Six-state clock model on the square lattice, with J₁, J₂ and J₃

The infinite square lattice consists of the integer points (x, y), with metric R² = x² + y². Each site has an angle φ that is a multiple of 60°, and H = Σ 2J cos(φᵢ − φⱼ), counting each pair once, with couplings labelled by symmetry class.

class | R² | example | pairs per site
1 | 1 | (0,0) to (1,0) | 2
2 | 2 | (0,0) to (1,1) | 2
3 | 4 | (0,0) to (2,0) | 2

Bound the ground-state energy per site, E₀, for (J₁, J₂, J₃) = (−8, −1, 4), (3, 1, 1), (−3, 2, 1), (2, 1, −1) and (−4, 3, −2).

With spatial averages C = ⟨2cos(φᵢ − φⱼ)⟩, the energy per site is E = 2J₁C₁ + 2J₂C₂ + 2J₃C₃. An inequality that holds in every state of a small cluster can be averaged over all the cluster's symmetry images. That makes it a linear constraint on these moments in any configuration, periodic or not. Below, a, b, c, … are the values on a cluster's sites, in order, and brackets give the classes of their pairs. Each step adds a constraint that the last optimum violates, and minimizes E again. The steps were picked from a wider search, with the final certificate known.

For (−8, −1, 4), E = −16C₁ − 2C₂ + 8C₃. Term by term, E ≥ −52 at the moments (C₁, C₂, C₃) = (2, 2, −2).
On the straight row a (0,0), b (1,0), c (2,0) [ab, bc in class 1; ac in 3], with [ab] for 2cos(a − b), −3[ab] + 2[ac] − 3[bc] ≥ −8 in all 6³ states, so L₁ = 4 − 3C₁ + C₃ ≥ 0. It was −4 at the last optimum; now linear programming gives E ≥ −92/3 at (2/3, 2, −2).
On the sites of L₁, −[ab] + 2[ac] − [bc] ≥ −4 in all 6³ states, so L₂ = 2 − C₁ + C₃ ≥ 0. It was −2/3; now E ≥ −28 at (1, 2, −1).
On the right triangle a (0,0), b (2,0), c (1,1) [ac, bc in 2; ab in 3], 2[ab] − 3[ac] − 3[bc] ≥ −8 in all 6³ states, so L₃ = 4 − 3C₂ + C₃ ≥ 0. It was −3; now E ≥ −26 at (1, 1, −1).
On the square a (0,−1), b (−1,0), c (1,0), d (0,1) [ab, ac, bd, cd in 2; ad, bc in 3], −[ab] − [ac] + [ad] + [bc] − [bd] − [cd] ≥ −4 in all 6⁴ states, so L₄ = 2 − 2C₂ + C₃ ≥ 0. It was −1; now E ≥ −25 at (1, 1/2, −1).
The certificate is E + 25 = (9/2)L₁ + (5/2)L₂ + L₄, in which no term is negative. From above, a search of periodic cells suggests φ = 300° where x − y ≡ 0 mod 6; φ = 240° for 1; φ = 180° for 2; φ = 120° for 3; φ = 60° for 4; otherwise φ = 0° (6-site cell). Per cell 2cos(φᵢ − φⱼ) sums to 12 over 12, 6 over 12 and −12 over 12 pairs, which matches the optimum, so E₀ = −25.
Relative to the ordering energy (a uniformly random configuration’s energy minus this one’s), 25, the gap went 108%, 23%, 12%, 4.0%, 0, and dropping one constraint reopens it to 36% (L₁), 6.7% (L₂) or 4.0% (L₄). For general couplings the multipliers are (−2J₁ − J₂ − 2J₃)/2 on L₁, (2J₁ + 3J₂ + 6J₃)/2 on L₂ and −J₂ on L₄. Varying J₃ alone, the proof holds for 19/6 ≤ J₃ ≤ 17/2. Below 19/6 the structure is beaten by φ = 0° everywhere, with moments (2, 2, 2). Above 17/2 it is beaten by φ = 180° where x − y ≡ 0, 1 mod 4; otherwise φ = 0° (4-site cell), with moments (0, 0, −2).

For (3, 1, 1), E = 6C₁ + 2C₂ + 2C₃. With L₁ to L₄, E ≥ −20 at (−2, −2, −2).
On the sites of L₁, 3[ab] + 2[ac] + 3[bc] ≥ −8 in all 6³ states, so L₅ = 4 + 3C₁ + C₃ ≥ 0. It was −4; now E ≥ −12 at (−2, −2, 2).
On (0,0), (1,0), (0,1) [ab, ac in 1; bc in 2], [ab] + [ac] + 2[bc] ≥ −4 in all 6³ states, so L₆ = 2 + C₁ + C₂ ≥ 0. It was −2; now E ≥ −32/3 at (−2/3, −4/3, −2).
On the sites of L₁, [ab] + 2[ac] + [bc] ≥ −4 in all 6³ states, so L₇ = 2 + C₁ + C₃ ≥ 0. It was −2/3; now E ≥ −10 at (−1, −1, −1).
On the square a (0,0), b (1,0), c (0,1), d (1,1) [ab, ac, bd, cd in 1; ad, bc in 2], [ab] + [ac] + [ad] + [bc] + [bd] + [cd] ≥ −4 in all 6⁴ states, so L₈ = 2 + 2C₁ + C₂ ≥ 0. It was −1; now E ≥ −8 at (−1, 0, −1).
On a (−1,0), b (0,0), c (1,0), d (0,1) [ab, bc, bd in 1; ad, cd in 2; ac in 3], 2[ab] + 2[ac] + [ad] + 2[bc] + [bd] + [cd] ≥ −6 in all 6⁴ states, so L₉ = 6 + 5C₁ + 2C₂ + 2C₃ ≥ 0. It was −1; now E ≥ −36/5 at (−6/5, 2/5, −2/5).
On the centred square a (0,−1), b (−1,0), c (0,0), d (1,0), e (0,1), add these lines, whose means follow the arrows:
  5([ac] + [bc] + [cd] + [ce]) → 20C₁
  2([ab] + [ad] + [be] + [de]) → 8C₂
  2([ae] + [bd]) → 4C₃
Over 6⁵ states the least sum is −20, so L₁₀ = 5 + 5C₁ + 2C₂ + C₃ ≥ 0. It was −3/5; now E ≥ −7 at (−1, 1/2, −1).
The certificate is E + 7 = L₇ + L₁₀. Take φ = 300° where x − y ≡ 0 mod 3; φ = 180° for 1; otherwise φ = 60° (3-site cell). Per cell 2cos(φᵢ − φⱼ) sums to −6 over 6, 3 over 6 and −6 over 6 pairs, which matches the optimum, so E₀ = −7.
Relative to the ordering energy, 7, the gap went 186%, 71%, 52%, 43%, 14%, 2.9%, 0, and dropping one constraint reopens it to 2.9% (L₁₀). Dropping just L₇ costs nothing. For general couplings the multipliers are (2J₁ − 4J₂ − 2J₃)/3 on L₄, (5J₂ + 10J₃ − 4J₁)/3 on L₇ and (2J₁ − J₂ − 2J₃)/3 on L₁₀. Varying J₂ alone, the proof holds for 2/5 ≤ J₂ ≤ 1.

For (−3, 2, 1), E = −6C₁ + 4C₂ + 2C₃. With L₁ to L₁₀, E ≥ −16 at (2, −2, 2).
On the sites of L₆, −3[ab] − 3[ac] + 2[bc] ≥ −8 in all 6³ states, so L₁₁ = 4 − 3C₁ + C₂ ≥ 0. It was −4; now E ≥ −44/3 at (2/3, −2, −4/3).
On the sites of L₃, 2[ab] + 3[ac] + 3[bc] ≥ −8 in all 6³ states, so L₁₂ = 4 + 3C₂ + C₃ ≥ 0. It was −10/3; now E ≥ −12 at (1, −1, −1).
On the sites of L₁₀, add:
  −3([ac] + [bc] + [cd] + [ce]) → −12C₁
  2([ab] + [ad] + [be] + [de]) → 8C₂
  2([ae] + [bd]) → 4C₃
Over 6⁵ states the least sum is −12, so L₁₃ = 3 − 3C₁ + 2C₂ + C₃ ≥ 0. It was −3; now E ≥ −6 at (3/2, 1/2, 1/2).
The certificate is E + 6 = 2L₁₃. Take φ = 300° where y ≡ 0 mod 3; φ = 180° for 2; otherwise φ = 60° (3-site cell). Per cell 2cos(φᵢ − φⱼ) sums to 3 over 6, −6 over 6 and 3 over 6 pairs, and the moments are (1/2, −1, 1/2), so E₀ = −6.
Relative to the ordering energy, 6, the gap went 167%, 144%, 100%, 0, and dropping one constraint reopens it to 100% (L₁₃). The simpler choice of φ = 180° where y ≡ 0 mod 2; otherwise φ = 0° (2-site cell) has moments (0, −2, 2), so the certificate's nonzero term is L₁₃ = 1, and it lies 2·1 = 2 above the lower bound.

For (2, 1, −1), E = 4C₁ + 2C₂ − 2C₃. With L₁ to L₁₃, E ≥ −8 at (−2, 2, 2).
The certificate is E + 8 = 2L₈ + 2(2 − C₃). Take φ = 300° where x + y ≡ 0 mod 2; otherwise φ = 120° (2-site √2×√2 cell). Per cell 2cos(φᵢ − φⱼ) sums to −8 over 4, 8 over 4 and 8 over 4 pairs, which matches the optimum, so E₀ = −8.
Relative to the ordering energy, 8, dropping one constraint reopens the gap to 25% (L₈). The simpler choice of φ = 0° everywhere has moments (2, 2, 2), so the certificate's nonzero term is L₈ = 8, and it lies 2·8 = 16 above the lower bound.

For (−4, 3, −2), E = −8C₁ + 6C₂ − 4C₃. With L₁ to L₁₃, E ≥ −68/3 at (1/3, −2, 2).
On the sites of L₆, −[ab] − [ac] + 2[bc] ≥ −4 in all 6³ states, so L₁₄ = 2 − C₁ + C₂ ≥ 0. It was −1/3; now E ≥ −22 at (1, −1, 2).
On the sites of L₈, −[ab] − [ac] + [ad] + [bc] − [bd] − [cd] ≥ −4 in all 6⁴ states, so L₁₅ = 2 − 2C₁ + C₂ ≥ 0. It was −1; now E ≥ −20 at (0, −2, 2).
The certificate is E + 20 = 4L₁₅ + 2(2 + C₂) + 4(2 − C₃). Take φ = 180° where y ≡ 0 mod 2; otherwise φ = 0° (2-site cell). Per cell 2cos(φᵢ − φⱼ) sums to 0 over 4, −8 over 4 and 8 over 4 pairs, which matches the optimum, so E₀ = −20.
Relative to the ordering energy, 20, the gap went 13%, 10%, 0, and dropping one constraint reopens it to 10% (L₁₅). As C₁ = −(1/2)L₁₅ + (1/2)(2 + C₂), any configuration within ε of E₀ has −(1/8)ε ≤ C₁ ≤ (1/4)ε.

The searches whose results were kept took 0.3 s.